Casimir bounds for Cr₆Ni₃ as a 9-site fragment of the body-centred cubic lattice

Sites 1, 3, 4, 7, 8, 9 are Cr³⁺ (s = 3/2); sites 2, 5, 6 are Ni²⁺ (s = 1). H = Σ J Sᵢ·Sⱼ over 12 bonds (model values, cm⁻¹):
J = 12 on 1–2, 2–4, 2–5, 2–6, 3–5, 3–6, 5–8, 6–8
J = 4 on 1–3, 3–7, 4–8, 8–9
Bound E₀, the lowest of its 110,592 energies, by splitting H into solvable pieces.

Bounds, including those in the coupled state's steps, are rounded outwards (lower ones down, upper ones up). Gaps, the slack and its shares come from the printed numbers.

If H is a sum of pieces, E₀ is at least the sum of their lowest eigenvalues. S(A) sums the spins on the sites A, so S(A)² = Σ s(s+1) + 2Σ Sᵢ·Sⱼ. Two such spins of sizes a and b, coupled to c (written a ⊗ b → c), have S(A)·S(B) = [c(c+1) − a(a+1) − b(b+1)]/2. Images are under the 4 symmetries generated by (5 6) and (1 4)(3 8)(7 9).

Minimizing each bond, E₀ ≥ −6×12×1×(3/2 + 1) − 4×4×(3/2)×(3/2 + 1) − 2×12×1×(1 + 1) = −288. That would need S₃·S(1,5,6,7) = −2×3.75 − 2×2.5 = −12.5, below its minimum −9.

A star is a site with some of its neighbours. A linear program shares the couplings among stars:
  12 S₂·S(1,4,5,6) ≥ −12×1×(5 + 1) = −72
  4 S₃·S(1,5,6,7) ≥ −4×(3/2)×(5 + 1) = −36; likewise S₈·S(4,5,6,9)
  8 S₅·S(3,8) ≥ −8×1×(3 + 1) = −32; likewise S₆·S(3,8)
Pairs in several pieces get their full J: 8 + 4 = 12 on 3–5 (and pairs equivalent by symmetry). So E₀ ≥ −72 − 2×36 − 2×32 = −208. Bicliques such as S(2,3)·S(1,5,6) gain nothing.

Any state's mean energy bounds E₀ from above. A collinear state with 2, 3, 8 down satisfies every bond and gives −6×18 − 2×12 − 4×9 = −168. In a coupled state Sᵢ acts as gᵢS(A) (projection theorem), with g = 1 at first. Joining A to B adds the energy K times the product S(A)·S(B), where K = Σ J gᵢgⱼ over the bonds between them:
  Align S(1,4,5,6) to 5: g = 1/5 for s = 1 and 3/10 for s = 3/2.
  S(1,4,5,6) with S₂, 5 ⊗ 1 → 4: product (20 − 30 − 2)/2 = −6, K = 2×12×(3/10) + 2×12×(1/5) = 12, energy −72; g scales by (30 − 6)/20 = 6/5 and −1/5.
  S(1,2,4,5,6) with S₇, 4 ⊗ 3/2 → 11/2: product (35.75 − 20 − 3.75)/2 = 6, K = 0, energy 0; g scales by (20 + 6)/35.75 = 8/11 and 3/11.
  S(1,2,4,5,6,7) with S₃, 11/2 ⊗ 3/2 → 4: product (20 − 35.75 − 3.75)/2 = −9.75, K = 4×(72/275) + 2×12×(48/275) + 4×(3/11) = 348/55, energy −3393/55; g scales by (35.75 − 9.75)/20 = 13/10 and −3/10.
  S(1…7) with S₉, 4 ⊗ 3/2 → 11/2: product (35.75 − 20 − 3.75)/2 = 6, K = 0, energy 0; g scales by (20 + 6)/35.75 = 8/11 and 3/11.
  S(1…7,9) with S₈, 11/2 ⊗ 3/2 → 4: product (20 − 35.75 − 3.75)/2 = −9.75, K = 4×(3744/15125) + 2×12×(2496/15125) + 4×(3/11) > 6.0416, energy < −58.905.
So E₀ ≤ −72 − 3393/55 − 58.905 < −192.59, with S = 4.

method | certified E₀ | relative gap to −199.52
12 bonds | ≥ −288.00 | 44%
+ 43 stars | ≥ −208.00 | 4.3%
+ 10 bicliques | ≥ −208.00 | 4.3%
+ mixtures of S(A)², S(B)², S(A)·S(B) (0.4 s) | ≥ −208.00 | 4.3%
SDP, ⟨O†O⟩ ≥ 0 for O linear in the spins (17 moments, <0.1 s) | ≥ −305.19 | 53%
SDP, O quadratic (264 moments, 0.2 s) | ≥ −200.04 | 0.26%
collinear | ≤ −168.00 | 16%
coupled | ≤ −192.59 | 3.5%
matrix-product state (80 multiplets kept, S = 4, 1 s) | ≤ −199.52 | 0

Uncertified ⟨Sᵢ·Sⱼ⟩, averaged over images, in the matrix-product state (coupled state in brackets): −1.85 (−1.80) on 1–2, −2.52 (−2.48) on 1–3, −1.09 (−1.20) on 2–5, −1.86 (−1.66) on 3–5, −2.42 (−2.66) on 3–7. The last split's slack, −199.52 + 208 = 8.48, divides among its pieces by how far their means in that state (from unrounded correlations) exceed their minima:
piece | mean | minimum | share with images
8 S₅·S(3,8) | −29.79 | −32 | 52%
4 S₃·S(1,5,6,7) | −34.63 | −36 | 32%
12 S₂·S(1,4,5,6) | −70.7 | −72 | 15%
Rounding makes the shares total 99%.